The curvature of the energy in N for the Bose–Hubbard model on the complete bipartite graph of 3 + 4 sites

The bonds ⟨ij⟩ are 1–4, 1–5, 1–6, 1–7, 2–4, 2–5, 2–6, 2–7, 3–4, 3–5, 3–6, 3–7. N bosons have H = −Σ t(bᵢ†bⱼ + bⱼ†bᵢ) + Σ U nᵢ(nᵢ − 1)/2. With E(N) the lowest eigenvalue, is G = E(N + 1) + E(N − 1) − 2E(N) positive?
  (a) N = 2; t = 2; U = 1
  (b) N = 2; t = 1; U = 1

Bounds are rounded outwards (lower ones down, upper ones up). Percentages come from the rounded numbers as printed.

(a) Take N = 1. Use the symmetric wavefunction ψ of the N positions, labelled by the sites' occupations. A hop from a site with n bosons then carries a factor n. No off-diagonal element is positive, so by Perron–Frobenius some ground state is nonnegative and has every symmetry. Up to the site permutations (4 5 6 7), (1 2), (1 3) and (4 5), the amplitudes (with their weights) are ψ₁ on 1000000 (3), ψ₂ on 0001000 (4). The weight w counts the configurations that share an amplitude, times N!/Π nᵢ!. H is symmetric for the squared norm Σ wψ², and ⟨H⟩ = Σ wψ(Hψ)/Σ wψ². On the amplitudes, H acts as
  (Hψ)₁ = −8ψ₂
  (Hψ)₂ = −6ψ₁
For any positive ψ, the lowest level is a weighted average of the entry-by-entry ratios Hψ/ψ, as the overlap of ψ with that nonnegative ground state shows. So the least ratio is a lower bound (Barta), while ⟨H⟩ is an upper bound. ψ = (15, 13) gives Hψ = (−104, −90), with ratios of about −6.93, −6.92. The least gives E(1) ≥ −104/15 ≥ −6.9334, and ⟨H⟩ = (−4680 − 4680)/(675 + 676) = −9360/1351 ≤ −6.9282.

Take N = 2. The amplitudes (with their weights) are ψ₁ on 2000000 (3), ψ₂ on 1100000 (6), ψ₃ on 1001000 (24), ψ₄ on 0002000 (4), ψ₅ on 0001100 (12). Now
  (Hψ)₁ = ψ₁ − 16ψ₃
  (Hψ)₂ = −16ψ₃
  (Hψ)₃ = −2ψ₁ − 4ψ₂ − 2ψ₄ − 6ψ₅
  (Hψ)₄ = −12ψ₃ + ψ₄
  (Hψ)₅ = −12ψ₃
ψ = (26, 28, 24, 20, 21) gives Hψ = (−358, −384, −330, −268, −288), with ratios of about −13.77, −13.71, −13.75, −13.4, −13.71. The least gives E(2) ≥ −179/13 ≥ −13.7693, and ⟨H⟩ = (−27924 − 64512 − 190080 − 21440 − 72576)/(2028 + 4704 + 13824 + 1600 + 5292) ≤ −13.7180.

Take N = 3. The amplitudes (with their weights) are ψ₁ on 3000000 (3), ψ₂ on 2100000 (18), ψ₃ on 2001000 (36), ψ₄ on 1110000 (6), ψ₅ on 1101000 (72), ψ₆ on 1002000 (36), ψ₇ on 1001100 (108), ψ₈ on 0003000 (4), ψ₉ on 0002100 (36), ψ₁₀ on 0001110 (24). Now
  (Hψ)₁ = 3ψ₁ − 24ψ₃
  (Hψ)₂ = ψ₂ − 8ψ₃ − 16ψ₅
  (Hψ)₃ = −2ψ₁ − 4ψ₂ + ψ₃ − 4ψ₆ − 12ψ₇
  (Hψ)₄ = −24ψ₅
  (Hψ)₅ = −4ψ₂ − 2ψ₄ − 4ψ₆ − 12ψ₇
  (Hψ)₆ = −4ψ₃ − 8ψ₅ + ψ₆ − 2ψ₈ − 6ψ₉
  (Hψ)₇ = −4ψ₃ − 8ψ₅ − 4ψ₉ − 4ψ₁₀
  (Hψ)₈ = −18ψ₆ + 3ψ₈
  (Hψ)₉ = −6ψ₆ − 12ψ₇ + ψ₉
  (Hψ)₁₀ = −18ψ₇
ψ = (28, 32, 27, 34, 29, 24, 25, 19, 21, 22) gives Hψ = (−564, −648, −553, −696, −592, −480, −512, −375, −423, −450), with ratios of about −20.14, −20.25, −20.48, −20.47, −20.41, −20, −20.48, −19.74, −20.14, −20.45. The least gives E(3) ≥ −553/27 ≥ −20.4815, and ⟨H⟩ = (−47376 − 373248 − 537516 − 141984 − 1236096 − 414720 − 1382400 − 28500 − 319788 − 237600)/(2352 + 18432 + 26244 + 6936 + 60552 + 20736 + 67500 + 1444 + 15876 + 11616) ≤ −20.3688.

Hence G ≥ −20.4815 − 6.9334 − 2·(−13.718) = 0.0211 and G ≤ −20.3688 − 6.9282 − 2·(−13.7693) = 0.2416, a range of 160% of the uncertified numerical value 0.138. So G > 0, and at any chemical potential μ strictly between −6.7846 and −6.7635, E − μN is lower at N = 2 than at 1 or 3.

(b) Take N = 1. Up to the site permutations (4 5 6 7), (1 2), (1 3) and (4 5), the amplitudes (with their weights) are ψ₁ on 1000000 (3), ψ₂ on 0001000 (4). Now
  (Hψ)₁ = −4ψ₂
  (Hψ)₂ = −3ψ₁
ψ = (15, 13) gives Hψ = (−52, −45), with ratios of about −3.47, −3.46. The least gives E(1) ≥ −52/15 ≥ −3.4667, and ⟨H⟩ = (−2340 − 2340)/(675 + 676) = −4680/1351 ≤ −3.4641.

Take N = 2. The amplitudes (with their weights) are ψ₁ on 2000000 (3), ψ₂ on 1100000 (6), ψ₃ on 1001000 (24), ψ₄ on 0002000 (4), ψ₅ on 0001100 (12). Now
  (Hψ)₁ = ψ₁ − 8ψ₃
  (Hψ)₂ = −8ψ₃
  (Hψ)₃ = −ψ₁ − 2ψ₂ − ψ₄ − 3ψ₅
  (Hψ)₄ = −6ψ₃ + ψ₄
  (Hψ)₅ = −6ψ₃
ψ = (35, 40, 34, 27, 30) gives Hψ = (−237, −272, −232, −177, −204), with ratios of about −6.77, −6.8, −6.82, −6.56, −6.8. The least gives E(2) ≥ −116/17 ≥ −6.8236, and ⟨H⟩ = (−24885 − 65280 − 189312 − 19116 − 73440)/(3675 + 9600 + 27744 + 2916 + 10800) ≤ −6.7969.

Take N = 3. The amplitudes (with their weights) are ψ₁ on 3000000 (3), ψ₂ on 2100000 (18), ψ₃ on 2001000 (36), ψ₄ on 1110000 (6), ψ₅ on 1101000 (72), ψ₆ on 1002000 (36), ψ₇ on 1001100 (108), ψ₈ on 0003000 (4), ψ₉ on 0002100 (36), ψ₁₀ on 0001110 (24). Now
  (Hψ)₁ = 3ψ₁ − 12ψ₃
  (Hψ)₂ = ψ₂ − 4ψ₃ − 8ψ₅
  (Hψ)₃ = −ψ₁ − 2ψ₂ + ψ₃ − 2ψ₆ − 6ψ₇
  (Hψ)₄ = −12ψ₅
  (Hψ)₅ = −2ψ₂ − ψ₄ − 2ψ₆ − 6ψ₇
  (Hψ)₆ = −2ψ₃ − 4ψ₅ + ψ₆ − ψ₈ − 3ψ₉
  (Hψ)₇ = −2ψ₃ − 4ψ₅ − 2ψ₉ − 2ψ₁₀
  (Hψ)₈ = −9ψ₆ + 3ψ₈
  (Hψ)₉ = −3ψ₆ − 6ψ₇ + ψ₉
  (Hψ)₁₀ = −9ψ₇
ψ = (23, 30, 25, 35, 29, 22, 25, 16, 20, 23) gives Hψ = (−231, −302, −252, −348, −289, −220, −252, −150, −196, −225), with ratios of about −10.04, −10.07, −10.08, −9.94, −9.97, −10, −10.08, −9.375, −9.8, −9.78. The least gives E(3) ≥ −10.08, and ⟨H⟩ = (−15939 − 163080 − 226800 − 73080 − 603432 − 174240 − 680400 − 9600 − 141120 − 124200)/(1587 + 16200 + 22500 + 7350 + 60552 + 17424 + 67500 + 1024 + 14400 + 12696) ≤ −9.9980.

Hence G ≥ −10.08 − 3.4667 − 2·(−6.7969) = 0.0471 and G ≤ −9.998 − 3.4641 − 2·(−6.8236) = 0.1851, a range of 105% of the numerical value 0.132. So G > 0, and at any chemical potential μ strictly between −3.3302 and −3.2831, E − μN is lower at N = 2 than at 1 or 3.